The anatomy of a DQG certificate for cyanogen iodide (ICN) with I–C–N at 120°, (8e, 8o)

The model geometry is linear, with these bond lengths in Å: C–I 2.00; C–N 1.16. From there the angle I–C–N is set to 120°. H is the Coulomb Hamiltonian of 8 electrons in the 8 natural orbitals of a ¹A′ CASSCF/def2-SVP (core potential on I) solution, with 15 inner orbitals (11 a′, 4 a″) kept full. This finite model is defined by its integrals in double precision, and its lower bounds say nothing about the continuum.

Orbitals (Cs labels; main atomic weights):
1 (a′): σ(C–N); N 2p 55%, C 2s 24%
2 (a′): σ(C–I); I 5p 41%, C 2p 38%
3 (a″): π(C–N); N 2p 55%, C 2p 45%
4 (a′): in-plane π(C–N); N 2p 42%, C 2p 42%
5 (a′): in-plane π*(C–N); N 2p 48%, C 2p 32%
6 (a″): π*(C–N); C 2p 53%, N 2p 45%
7 (a′): σ*(C–I); I 5p 41%, C 2p 33%
8 (a′): σ*(C–N); C 2p 30%, N 2p 23%, C 2s 22%

The determinant Φ with occupations |22220000⟩ lies at −388.8080 hartree. E is H's lowest singlet eigenvalue, in millihartree (mEh) from there, and −E will be called the correlation energy. Which spin and symmetry blocks of the D, Q and G conditions carry the lower bound, and which squares hold its slack?

Energy bounds are rounded outwards (lower ones down, upper ones up). The gaps and percentages that follow come from the printed numbers, except the channels' shares in Φ and Ψ, which are rounded to add up to 100%.

⟨H⟩ is linear in the one- and two-electron density matrices (the moments), so its minimum under conditions that every state obeys is a lower bound, here certified in interval arithmetic. The minimizing moments are called the optimum. With annihilators a, occupations n = a†a and their total N, ⟨B†B⟩ ≥ 0 for any linear combination B of monomials aa (D), a†a† (Q) or a†a (G). For aaa (T1) or a†aa (T2), the three-electron terms cancel in ⟨B†B + BB†⟩ ≥ 0. T2′ is ⟨B†B + CC†⟩ ≥ 0, where C is of type a†aa and B adds single annihilators to it. The moments are spin-invariant, and obey the sum rules ⟨X(N − 8)⟩ = ⟨XS_z⟩ = 0 for X = 1 or a†a. So the 8 electrons form 10 singlet and 18 triplet pairs, as do the 8 holes. The singlet operators are P(p,q) = (a_p↑a_q↓ + a_q↑a_p↓)/√2, P(p,p) = a_p↑a_p↓ and C(p,q) = (a†_p↑a_q↑ + a†_p↓a_q↓)/√2, and the triplets are represented by R(p,q) = a_p↑a_q↑ and M(p,q) = a†_p↑a_q↓. Each condition thus splits into a singlet and a triplet channel, which are matrices with a row for each operator.

Full CI (924 ¹A′ functions) gives a state Ψ with the leading weights |22220000⟩ 0.902, |22202000⟩ 0.026, |22111100⟩ 0.019, |22020200⟩ 0.015, |20220020⟩ 0.0070, |12120101⟩ 0.0043 and occupations 1.984, 1.966, 1.934, 1.910, 0.094, 0.067, 0.028, 0.017. Ψ proves E ≤ −157.043 and is numerically exact, so a lower bound's gap to that is its own slack. DQG gives E ≥ −175.30 in 0.6 s, a gap of 18.257 mEh, or 12% of the correlation energy.

The multipliers found write H − L = Σ w B†B, with L the bound and w ≥ 0 in mEh, up to the sum rules and the spin average. So in Φ the squares add up to −L = 175.3 mEh. These are the largest, with the leading terms of each normalized B (all such details are uncertified).
block | terms of B that annihilate Φ | its other terms | w | ⟨B†B⟩ in Φ | product
G singlet A′ | 0.66 C(1,8) + 0.38 C(3,6) − 0.33 C(4,5) + … | −0.16 C(5,4) + 0.16 C(6,3) − 0.15 C(2,2) + 0.09 C(1,1) + 0.08 C(8,1) + … | 1641 | 0.065 | 107
G singlet A′ | 0.63 C(2,7) + 0.44 C(1,8) + 0.36 C(4,5) + … | 0.12 C(5,4) − 0.11 C(2,2) + 0.09 C(7,2) + 0.08 C(1,1) − 0.07 C(6,3) + … | 510 | 0.029 | 14.8
G triplet A′ | 0.82 M(1,8) + 0.32 M(3,6) + 0.23 M(2,8) + … | −0.08 M(6,3) + 0.08 M(5,4) − 0.06 M(8,1) + 0.03 M(7,2) − 0.02 M(7,1) + … | 691 | 0.018 | 12.4
D singlet A′ | 0.73 P(8,8) + 0.39 P(6,6) + 0.32 P(7,7) + … | 0.10 P(4,4) + 0.07 P(3,3) + 0.06 P(2,2) + 0.05 P(1,1) + 0.02 P(2,4) + … | 319 | 0.021 | 6.70
That is 80% of the sum.

In Ψ they add up to the gap, and the bound would be exact if every B annihilated Ψ. These are the largest there.
block | terms of B that annihilate Φ | its other terms | w | ⟨B†B⟩ in Ψ | product
G singlet A′ | 0.66 C(1,8) + 0.38 C(3,6) − 0.33 C(4,5) + … | −0.16 C(5,4) + 0.16 C(6,3) − 0.15 C(2,2) + 0.09 C(1,1) + 0.08 C(8,1) + … | 1641 | 0.0011 | 1.81
G singlet A″ | 0.56 C(3,8) + 0.52 C(1,6) − 0.44 C(6,8) + … | −0.04 C(6,4) − 0.03 C(6,2) + 0.03 C(8,3) + 0.02 C(7,3) + 0.02 C(5,3) + … | 480 | 0.0024 | 1.15
G singlet A′ | 0.55 C(4,8) − 0.42 C(1,5) + 0.35 C(1,7) + … | 0.15 C(4,4) − 0.12 C(1,1) − 0.06 C(2,2) + 0.05 C(5,4) − 0.03 C(7,2) + … | 457 | 0.0022 | 1.01
G singlet A′ | 0.52 C(1,8) + 0.33 C(7,7) − 0.30 C(8,8) + … | 0.32 C(2,2) − 0.25 C(1,1) − 0.07 C(3,3) + … | 626 | 0.0014 | 0.876
That is 27% of the sum.

Each channel's share of those two sums, over all its squares before rounding, and the bound without it:
channel | rows | in Φ | in Ψ | E ≥ without it | factor on the gap
D singlet | 36 | 5% | 8% | −181.1 | ×1.32
D triplet | 28 | < 1% | 4% | −176.11 | ×1.04
Q singlet | 36 | 5% | 6% | −180.7 | ×1.30
Q triplet | 28 | < 1% | 5% | −175.73 | ×1.02
G singlet | 64 | 76% | 61% | −966 | ×44.3
G triplet | 64 | 14% | 16% | −187.3 | ×1.66

Without the G singlet, the optimum violates G, for example on orbitals 3 [π(C–N)], 4 [in-plane π(C–N)], 5 [in-plane π*(C–N)] and 6 [π*(C–N)]. Take B₁ = a†₅↑a₄↑, B₂ = a†₃↑a₆↑ and B₃ = a†₃↓a₆↓.
rounded mean of | Ψ | optimum
B₁†B₁ = n₄↑(1−n₅↑) = n₄↑ − n₄↑n₅↑ | 0.949 | 0.855
B₂†B₂ = (1−n₃↑)n₆↑ = n₆↑ − n₃↑n₆↑ | 0.030 | 0.137
B₃†B₃ = (1−n₃↓)n₆↓ = n₆↓ − n₃↓n₆↓ | 0.030 | 0.137
B₁†B₂ = a†₄↑a₅↑a†₃↑a₆↑ = −a†₃↑a†₄↑a₆↑a₅↑ | 0.041 | 0.342
B₁†B₃ = a†₄↑a₅↑a†₃↓a₆↓ = −a†₃↓a†₄↑a₆↓a₅↑ | 0.083 | 0.342
B₂†B₃ = a†₆↑a₃↑a†₃↓a₆↓ = −a†₃↓a†₆↑a₆↓a₃↑ | 0.010 | 0.000
For B = B₁ − B₂ − B₃, the last column gives ⟨B†B⟩ = 0.855 + 0.137 + 0.137 − 2×0.342 − 2×0.342 + 2×0.000 = −0.239, against 0.781 in Ψ.

Without the G triplet, the optimum violates G, for example on orbitals 3 [π(C–N)], 4 [in-plane π(C–N)], 5 [in-plane π*(C–N)] and 6 [π*(C–N)]. Take B₁ = a†₆↑a₃↓, B₂ = a†₅↑a₄↓ and B₃ = a†₄↑a₅↓.
rounded mean of | Ψ | optimum
B₁†B₁ = n₃↓(1−n₆↑) = n₃↓ − n₃↓n₆↑ | 0.954 | 0.950
B₂†B₂ = n₄↓(1−n₅↑) = n₄↓ − n₄↓n₅↑ | 0.940 | 0.936
B₃†B₃ = (1−n₄↑)n₅↓ = n₅↓ − n₄↑n₅↓ | 0.032 | 0.043
B₁†B₂ = a†₃↓a₆↑a†₅↑a₄↓ = −a†₃↓a†₅↑a₆↑a₄↓ | −0.013 | −0.009
B₁†B₃ = a†₃↓a₆↑a†₄↑a₅↓ = −a†₃↓a†₄↑a₆↑a₅↓ | −0.042 | −0.082
B₂†B₃ = a†₄↓a₅↑a†₄↑a₅↓ = −a†₄↑a†₄↓a₅↓a₅↑ | 0.164 | 0.196
For B = B₁ − 2B₂ + 9B₃, the last column gives ⟨B†B⟩ = 0.950 + 4×0.936 + 81×0.043 + 4×0.009 − 18×0.082 − 36×0.196 = −0.319, against 0.698 in Ψ.

Without the D singlet, the optimum violates D, for example on orbitals 4 [in-plane π(C–N)], 5 [in-plane π*(C–N)] and 6 [π*(C–N)]. Take B₁ = a₄↓a₄↑, B₂ = a₅↓a₅↑ and B₃ = a₆↓a₆↑.
rounded mean of | Ψ | optimum
B₁†B₁ = n₄↑n₄↓ | 0.940 | 0.938
B₂†B₂ = n₅↑n₅↓ | 0.031 | 0.036
B₃†B₃ = n₆↑n₆↓ | 0.018 | 0.019
B₁†B₂ = a†₄↑a†₄↓a₅↓a₅↑ | −0.164 | −0.192
B₁†B₃ = a†₄↑a†₄↓a₆↓a₆↑ | −0.025 | −0.057
B₂†B₃ = a†₅↑a†₅↓a₆↓a₆↑ | 0.007 | −0.007
For B = B₁ + 3B₂ + 2B₃, the last column gives ⟨B†B⟩ = 0.938 + 9×0.036 + 4×0.019 − 6×0.192 − 4×0.057 − 12×0.007 = −0.126, against 0.291 in Ψ.

Without the Q singlet, the optimum violates Q, for example on orbitals 2 [σ(C–I)], 4 [in-plane π(C–N)] and 5 [in-plane π*(C–N)]. Take B₁ = a†₅↑a†₅↓, B₂ = a†₄↑a†₄↓ and B₃ = a†₂↑a†₂↓.
rounded mean of | Ψ | optimum
B₁†B₁ = (1−n₅↑)(1−n₅↓) = 1 − n₅↑ − n₅↓ + n₅↑n₅↓ | 0.937 | 0.934
B₂†B₂ = (1−n₄↑)(1−n₄↓) = 1 − n₄↑ − n₄↓ + n₄↑n₄↓ | 0.031 | 0.036
B₃†B₃ = (1−n₂↑)(1−n₂↓) = 1 − n₂↑ − n₂↓ + n₂↑n₂↓ | 0.012 | 0.016
B₁†B₂ = a₅↓a₅↑a†₄↑a†₄↓ = a†₄↑a†₄↓a₅↓a₅↑ | −0.164 | −0.186
B₁†B₃ = a₅↓a₅↑a†₂↑a†₂↓ = a†₂↑a†₂↓a₅↓a₅↑ | −0.034 | −0.073
B₂†B₃ = a₄↓a₄↑a†₂↑a†₂↓ = a†₂↑a†₂↓a₄↓a₄↑ | 0.006 | −0.004
For B = B₁ + 3B₂ + 2B₃, the last column gives ⟨B†B⟩ = 0.934 + 9×0.036 + 4×0.016 − 6×0.186 − 4×0.073 − 12×0.004 = −0.134, against 0.216 in Ψ.

Without the D triplet, the optimum violates D, for example on orbitals 1 [σ(C–N)], 2 [σ(C–I)] and 8 [σ*(C–N)]. Take B₁ = a₈↑a₂↑ and B₂ = a₈↑a₁↑.
rounded mean of | Ψ | optimum
B₁†B₁ = n₂↑n₈↑ | 0.0068 | 0.0047
B₂†B₂ = n₁↑n₈↑ | 0.0025 | 0.0011
B₁†B₂ = n₈↑a†₂↑a₁↑ | −0.0028 | −0.0031
In the last column the cross term's size exceeds the Cauchy–Schwarz limit √(0.0047×0.0011) = 0.0023. For B = B₁ + 2B₂, ⟨B†B⟩ = 0.0047 + 4×0.0011 − 4×0.0031 = −0.0033, against 0.0056 in Ψ.

Dropping a single symmetry block of G gives these lower bounds, and factors on the gap.
symmetry | rows | singlet | triplet
A′ | 40 | −966 (×44.3) | −187.1 (×1.65)
A″ | 24 | −186.3 (×1.60) | −175.66 (×1.02)

Adding three-index channels to DQG, one at a time:
added | rows | E ≥ | gap closed | seconds
T1 doublet | 168 | −163.91 | 62% | 1.2
T1 quartet | 56 | −172.96 | 13% | 0.7
T2′ doublet | 520 | −158.174 | 94% | 6.3
T2′ quartet | 224 | −165.08 | 56% | 1.4
all four | 968 | −158.174 | 94% | 8.4